Consistent marginals for the spin-½ XX J₁–J₃ chain with a field along x

Each site n ∈ ℤ has a spin Sₙ of length ½ (ħ = 1), and

H = Σₙ [SˣₙSˣₙ₊₁ + SʸₙSʸₙ₊₁ + SˣₙSˣₙ₊₃ + SʸₙSʸₙ₊₃ − Sˣₙ].

Bound the ground-state energy per site, e, by requiring a cluster's density matrix to look translation invariant.

Gaps and percentages come from the printed, rounded numbers, unless stated otherwise.

On S₁…S₄, sharing each term equally among its copies gives

K = (1/3) (Sˣ₁Sˣ₂ + Sʸ₁Sʸ₂ + Sˣ₂Sˣ₃ + Sʸ₂Sʸ₃ + Sˣ₃Sˣ₄ + Sʸ₃Sʸ₄) + Sˣ₁Sˣ₄ + Sʸ₁Sʸ₄ − (1/4) (Sˣ₁ + Sˣ₂ + Sˣ₃ + Sˣ₄),

whose translates add up to H. The lowest of the 16 levels of K is −0.7490. So e ≥ −0.7490 (bounds are verified and rounded outwards). Averaged over translations, the true state has the same reduced density matrix (marginal) on S₁S₂S₃ and S₂S₃S₄, and minimizing ⟨K⟩ under that condition raises the bound to −0.7125. To see what matters, each row below requires one more operator to have the same mean on all its copies in the cluster. Each was picked for its gain and simplicity, from up to 13 tried at that step.

operator | copies' means in the previous optimal density matrix | e ≥ | part of the full gain so far
SʸₙSʸₙ₊₁ | −0.12, −0.22, −0.12 | −0.7245 | 67%
Sˣₙ | 0.02, 0.27, 0.27, 0.02 | −0.7126 | 99.7%

The multipliers of these conditions add terms that cancel between translates. Rounded, they give the certificate

K′ = 0.34 (Sˣ₁Sˣ₂ + Sʸ₁Sʸ₂) + 0.32 (Sˣ₂Sˣ₃ + Sʸ₂Sʸ₃) + 0.34 (Sˣ₃Sˣ₄ + Sʸ₃Sʸ₄) + Sˣ₁Sˣ₄ + Sʸ₁Sʸ₄ − 0.3 Sˣ₁ − 0.2 Sˣ₂ − 0.2 Sˣ₃ − 0.3 Sˣ₄ + 0.34 Sʸ₁Sʸ₂ − 0.68 Sʸ₂Sʸ₃ + 0.34 Sʸ₃Sʸ₄.

The lowest of the 16 levels of K′ is −0.7127. So e ≥ −0.7127. The last row's −0.7126 uses the multipliers before rounding, and the full −0.7125 uses all the conditions, in separate certificates.

On S₁…S₅, equal shares give −0.7368, and equal marginals on S₁…S₄ and S₂…S₅ give −0.6548.

operator | copies' means in the previous optimal density matrix | e ≥ | part of the full gain so far | lost if only this row is dropped (from unrounded values)
Sˣₙ | 0.31, −0.27, 0.42, −0.27, 0.31 | −0.6681 | 84% | 11%
SˣₙSˣₙ₊₁Sˣₙ₊₃ | −0.002, −0.033 | −0.6641 | 89% | 6%
SˣₙSʸₙ₊₂Sʸₙ₊₃ | −0.026, −0.013 | −0.6606 | 93% | 7%
SʸₙSʸₙ₊₂ | 0.169, 0.143, 0.158 | −0.6582 | 96% | 3%
SˣₙSˣₙ₊₁ | −0.102, −0.112, −0.111, −0.095 | −0.6574 | 97% | 1%
SʸₙSᶻₙ₊₁Sʸₙ₊₂Sᶻₙ₊₃ | −0.003, −0.010 | −0.6563 | 98% | 1%

Rounded, the multipliers of these conditions give

K″ = 0.24 (Sˣ₁Sˣ₂ + Sʸ₁Sʸ₂) + 0.26 (Sˣ₂Sˣ₃ + Sʸ₂Sʸ₃) + 0.26 (Sˣ₃Sˣ₄ + Sʸ₃Sʸ₄) + 0.24 (Sˣ₄Sˣ₅ + Sʸ₄Sʸ₅) + 0.5 (Sˣ₁Sˣ₄ + Sʸ₁Sʸ₄) + 0.5 (Sˣ₂Sˣ₅ + Sʸ₂Sʸ₅) − 0.4 Sˣ₁ − 0.1 Sˣ₃ − 0.38 Sˣ₄ − 0.12 Sˣ₅ + 0.38 Sˣ₁Sˣ₂Sˣ₄ − 0.38 Sˣ₂Sˣ₃Sˣ₅ − 0.72 Sˣ₁Sʸ₃Sʸ₄ + 0.72 Sˣ₂Sʸ₄Sʸ₅ + 0.14 Sʸ₁Sʸ₃ − 0.16 Sʸ₂Sʸ₄ + 0.02 Sʸ₃Sʸ₅ − 0.06 Sˣ₁Sˣ₂ − 0.02 Sˣ₂Sˣ₃ − 0.04 Sˣ₃Sˣ₄ + 0.12 Sˣ₄Sˣ₅ + 0.32 Sʸ₁Sᶻ₂Sʸ₃Sᶻ₄ − 0.32 Sʸ₂Sᶻ₃Sʸ₄Sᶻ₅.

The lowest of the 32 levels of K″ is −0.6593. So e ≥ −0.6593. The last row's −0.6563 uses the multipliers before rounding, and the full −0.6548 uses all the conditions, in separate certificates.

Matrix-product states of bond dimension χ give e ≤ −0.562 (χ = 2), −0.588 (χ = 4), −0.598 (χ = 8) and −0.600 (χ = 16 to 32). The best product state found has −0.5625, so the correlation energy is about 0.0375. The table's three lower bounds impose no condition, equal means for the terms of H, and equal marginals. The gap from the third to −0.600 is given relative to the correlation energy.

cluster | states | no condition | terms of H | marginals | gap | time
S₁…S₄ | 16 | −0.7490 | −0.716 | −0.7125 | 300% | 0.2 s
S₁…S₅ | 32 | −0.7368 | −0.665 | −0.6548 | 146% | 0.03 s
S₁…S₆ | 64 | −0.659 | −0.656 | −0.6548 | 146% | 0.1 s
S₁…S₇ | 128 | −0.672 | −0.627 | −0.614 | 37% | 3 s

Hence −0.614 ≤ e ≤ −0.600. The lower bound comes from the marginals on S₁…S₇, by a separate certificate that is not printed. On S₁…S₇, operators outside H close 48% of the gap left at −0.627.

uncertified mean | optimum on 4 spins | on 7 | trial state
SˣₙSˣₙ₊₁ + SʸₙSʸₙ₊₁ | −0.350 | −0.266 | −0.253
SˣₙSˣₙ₊₃ + SʸₙSʸₙ₊₃ | −0.350 | −0.271 | −0.249
Sˣₙ | 0.013 | 0.076 | 0.098
SʸₙSʸₙ₊₁ | −0.182 | −0.190 | −0.210

The optimum has entropy under 0.01 bits on S₁…S₄ but 1.00 on S₁S₂S₃, a drop that no translation-invariant state can have. On S₁…S₇ the drop is 0.35 bits.

With coefficient g on O = Sˣₙ, equal marginals within S₁…S₆ and freshly optimized trial states with χ ≤ 16 give:

g | e ≥ | e ≤ | product state | gap | ⟨O⟩ at the optimum | in the trial state
−0.25 | −0.644 | −0.557 | −0.504 | 164% | 0.005 | 0.020
−0.5 | −0.646 | −0.565 | −0.516 | 165% | 0.010 | 0.043
−1 | −0.6548 | −0.600 | −0.5625 | 146% | 0.033 | 0.098
−1.5 | −0.691 | −0.665 | −0.641 | 108% | 0.150 | 0.160
−2 | −0.774 | −0.761 | −0.750 | 118% | 0.186 | 0.227